Three strictly correlated electrons in a dot of 16 squares

In the continuous plane, the density ρ is constant on unit squares, listed with their lowest corners: A (1,0) 0.1, B (2,0) 0.3, C (3,0) 0.3, D (1,1) 0.2, E (2,1) 0.3, F (3,1) 0.2, G (4,1) 0.1, H (1,2) 0.3, J (2,2) 0.1, K (3,2) 0.1, L (4,2) 0.1, M (0,3) 0.2, P (1,3) 0.1, Q (2,3) 0.2, R (3,3) 0.1, Y (4,3) 0.3. Pairs at distance d repel with w = 1/d. V is the least mean repulsion of any plan, a joint distribution of the 3 positions with density ρ.

Bounds on V are rounded outwards (lower ones down, upper ones up). Gaps come from the printed numbers.

With ∫rρ = (8.1, 6.2) and ∫r²ρ = 43.20, the mean d² of a pair is at most (43.20 − 104.05/3) ≈ 8.52, which would need a fixed centre of mass. As w is falling and convex in d², V ≥ 1.027.

A plan on cell centres becomes a continuous one, with the same distances, when all particles slide together across their cells. This one gives V ≤ 1.194:
probability | cells | d² | repulsion, rounded
0.1 | AFQ | 5, 10, 5 | 0.447 + 0.316 + 0.447 = 1.210
0.1 | BHK | 5, 5, 4 | 0.447 + 0.447 + 0.500 = 1.394
0.1 | BHY | 5, 13, 10 | 0.447 + 0.277 + 0.316 = 1.040
0.1 | BJY | 4, 13, 5 | 0.500 + 0.277 + 0.447 = 1.224
0.1 | CDR | 5, 9, 8 | 0.447 + 0.333 + 0.354 = 1.134
0.1 | CEP | 2, 13, 5 | 0.707 + 0.277 + 0.447 = 1.431
0.1 | CHY | 8, 10, 10 | 0.354 + 0.316 + 0.316 = 0.986
0.1 | DFQ | 4, 5, 5 | 0.500 + 0.447 + 0.447 = 1.394
0.1 | EGM | 4, 8, 20 | 0.500 + 0.354 + 0.224 = 1.078
0.1 | ELM | 5, 8, 17 | 0.447 + 0.354 + 0.243 = 1.044

For a lower bound, take any plan and round each coordinate up or down at random, independently and without bias, to a mesh of spacing h. That adds a variance of h²/6 on average, so if w″ ≤ κ the repulsion rises by at most κh²/6 for each pair and axis, or κh² in all. Lowering 1/d to (3c² − d²)/(2c³) for d < c makes κ = 2/c³. Whatever the plan, each cell's weight goes equally to its corners, giving node occupations m. So for any potential u on the nodes, the rounded plan costs at least the mesh bound, Σmu + min(repulsion − Σu), minimized over all their configurations. For h = 1 and c = 2.7, with an optimal u rounded:
y = 0, x = 1, 2, 3, 4: m = 0.025, 0.1, 0.15, 0.075; u = 0.115, 0.209, 0.225, 0.16
y = 1, x = 1, 2, 3, 4, 5: m = 0.075, 0.225, 0.275, 0.15, 0.025; u = 0.231, 0.368, 0.396, 0.301, 0.137
y = 2, x = 1, 2, 3, 4, 5: m = 0.125, 0.225, 0.175, 0.125, 0.05; u = 0.28, 0.433, 0.463, 0.352, 0.163
y = 3, x = 0, 1, 2, 3, 4, 5: m = 0.05, 0.15, 0.175, 0.125, 0.15, 0.1; u = 0.078, 0.221, 0.371, 0.398, 0.297, 0.139
y = 4, x = 0, 1, 2, 3, 4, 5: m = 0.05, 0.075, 0.075, 0.075, 0.1, 0.075; u = 0, 0.118, 0.211, 0.211, 0.162, 0.046
Rounded down, Σmu is 0.8630 and the minimum is 0.1827, with particles at (5, 1), (2, 2) and (2, 3).

Finer meshes, with upper bounds from sliding plans across cells of side h (the best of which stands for V in gap/V), give
h | nodes | c | mesh bound | κh², rounded up | V ≥ | V ≤ | gap/V | time
1 | 26 | 2.7 | 1.045 | 0.102 | 0.943 | 1.194 | 22% | 0.02 s
1/2 | 83 | 2.4 | 1.095 | 0.037 | 1.058 | 1.146 | 7.8% | 0.1 s
1/3 | 172 | 2.3 | 1.106 | 0.019 | 1.087 | 1.137 | 4.4% | 0.7 s
1/4 | 293 | 2.2 | 1.114 | 0.012 | 1.102 | 1.135 | 2.9% | 4 s

Averages over the finest plan (uncertified):
one electron in | the others' centre | nearest neighbour
A, around (1.5, 0.5) | (2.9, 2.5) | 2.3
B, around (2.5, 0.5) | (2.7, 2.8) | 2.2
C, around (3.5, 0.5) | (2.5, 2.7) | 2.2
D, around (1.5, 1.5) | (3.3, 2.2) | 2.3
E, around (2.5, 1.5) | (2.8, 2.6) | 2.2
F, around (3.5, 1.5) | (2.0, 2.2) | 2.2
G, around (4.5, 1.5) | (2.0, 2.2) | 2.4
H, around (1.5, 2.5) | (3.6, 2.0) | 2.2
J, around (2.5, 2.5) | (2.8, 1.6) | 2.2
K, around (3.5, 2.5) | (1.7, 1.8) | 2.2
L, around (4.5, 2.5) | (1.8, 2.1) | 2.5
M, around (0.5, 3.5) | (3.2, 1.6) | 2.8
P, around (1.5, 3.5) | (2.8, 1.2) | 2.5
Q, around (2.5, 3.5) | (2.7, 1.1) | 2.4
R, around (3.5, 3.5) | (2.6, 1.2) | 2.5
Y, around (4.5, 3.5) | (2.3, 1.6) | 2.9